Certified correlations of the spin-½ Heisenberg chain with a field along z and a field along x

Each site n ∈ ℤ has a spin Sₙ of length ½ (ħ = 1), and

H = Σₙ [Sₙ·Sₙ₊₁ − 1.5 Sᶻₙ − 0.25 Sˣₙ].

Bound the mean of O = Sᶻₙ, averaged over n, in every ground state, and then other correlations.

Bounds are rounded outwards (lower ones down, upper ones up). Widths come from the printed bounds.

The spectrum of O runs from −0.5 to 0.5. A matrix-product state of bond dimension χ = 48 has energy at most U = −0.5983 per site. A ground state of H is a trial state for H + tΣₙO, so if that operator's energy is at least L(t), then t⟨O⟩ ≥ L(t) − U.

For t = 0.5, that operator is the sum of the translates of

K = 0.3 S₁·S₂ + 0.4 S₂·S₃ + 0.3 S₃·S₄ − 0.15 Sᶻ₁ − 0.35 Sᶻ₂ − 0.35 Sᶻ₃ − 0.15 Sᶻ₄ − 0.05 Sˣ₁ − 0.075 Sˣ₂ − 0.075 Sˣ₃ − 0.05 Sˣ₄.

The lowest of the 16 levels of K is −0.5395. So ⟨O⟩ ≥ (−0.540 + 0.5983)/0.5 ≥ 0.116.

For t = −0.5, take

K = S₁·S₂ − Sᶻ₁ − Sᶻ₂ − 0.125 Sˣ₁ − 0.125 Sˣ₂.

The lowest of the 4 levels of K is (2 − √65)/8 ≈ −0.7578. So ⟨O⟩ ≤ (−0.758 + 0.5983)/(−0.5) ≤ 0.320.

Averaged over translations, any state's density matrix on S₁…S₆ has equal marginals on its first and last five spins. Minimizing the energy over all such matrices, at round values of t picked with hindsight from the optimization below, gives:

t | L(t) | ⟨O⟩
−0.5 | −0.758 | ≤ 0.320
−0.2 | −0.6579 | ≤ 0.298
−0.1 | −0.6315 | ≤ 0.332
0.2 | −0.5737 | ≥ 0.123
0.5 | −0.525 | ≥ 0.146
1 | −0.478 | ≥ 0.120

With t optimized for each side, and shown rounded, the interval closes as follows. Each row rests on separate certificates, which are not printed. Widths are fractions of the operator's spectral range.

cluster | L(0) | best t (lower, upper) | ⟨O⟩ | width | time
S₁S₂ | −0.75001 | 3.48, −0.484 | −0.044 to 0.314 | 36% | 0.03 s
S₁S₂S₃ | −0.671 | 1.036, −0.484 | 0.074 to 0.314 | 24% | 0.04 s
S₁…S₄ | −0.631 | 0.505, −0.48 | 0.121 to 0.314 | 19% | 0.04 s
S₁…S₅ | −0.613 | 0.32, −0.48 | 0.132 to 0.314 | 18% | 0.07 s
S₁…S₆ | −0.610 | 0.52, −0.219 | 0.146 to 0.298 | 15% | 0.2 s

Without any U, S₁…S₆ allows −0.5 to 0.5; with U = −0.539 (χ = 1), 0.061 to 0.436; with U = −0.5937 (χ = 2), 0.138 to 0.317.

The same method bounds other means. The last two columns, from the density matrix that gives L(0) and from the trial state, are uncertified.

operator | spectral range | proved on S₁…S₆ | width | at L(0) | trial state
Sₙ·Sₙ₊₁ | 1 | −0.371 to −0.141 | 23% | −0.292 | −0.243
Sᶻₙ | 1 | 0.146 to 0.298 | 15% | 0.206 | 0.230
Sˣₙ | 1 | −0.021 to 0.092 | 11% | 0.034 | 0.038
SˣₙSˣₙ₊₁ | 0.5 | −0.165 to −0.079 | 17% | −0.126 | −0.114
SᶻₙSᶻₙ₊₁ | 0.5 | −0.089 to 0.049 | 28% | −0.037 | −0.013
SʸₙSʸₙ₊₁ | 0.5 | −0.167 to −0.083 | 17% | −0.129 | −0.116
SˣₙSˣₙ₊₂ | 0.5 | 0.032 to 0.139 | 21% | 0.090 | 0.080
SᶻₙSᶻₙ₊₂ | 0.5 | −0.016 to 0.061 | 15% | 0.012 | 0.028
SʸₙSʸₙ₊₂ | 0.5 | 0.033 to 0.142 | 22% | 0.092 | 0.081

The signs of ⟨Sˣₙ⟩, ⟨SᶻₙSᶻₙ₊₁⟩ and ⟨SᶻₙSᶻₙ₊₂⟩ stay open.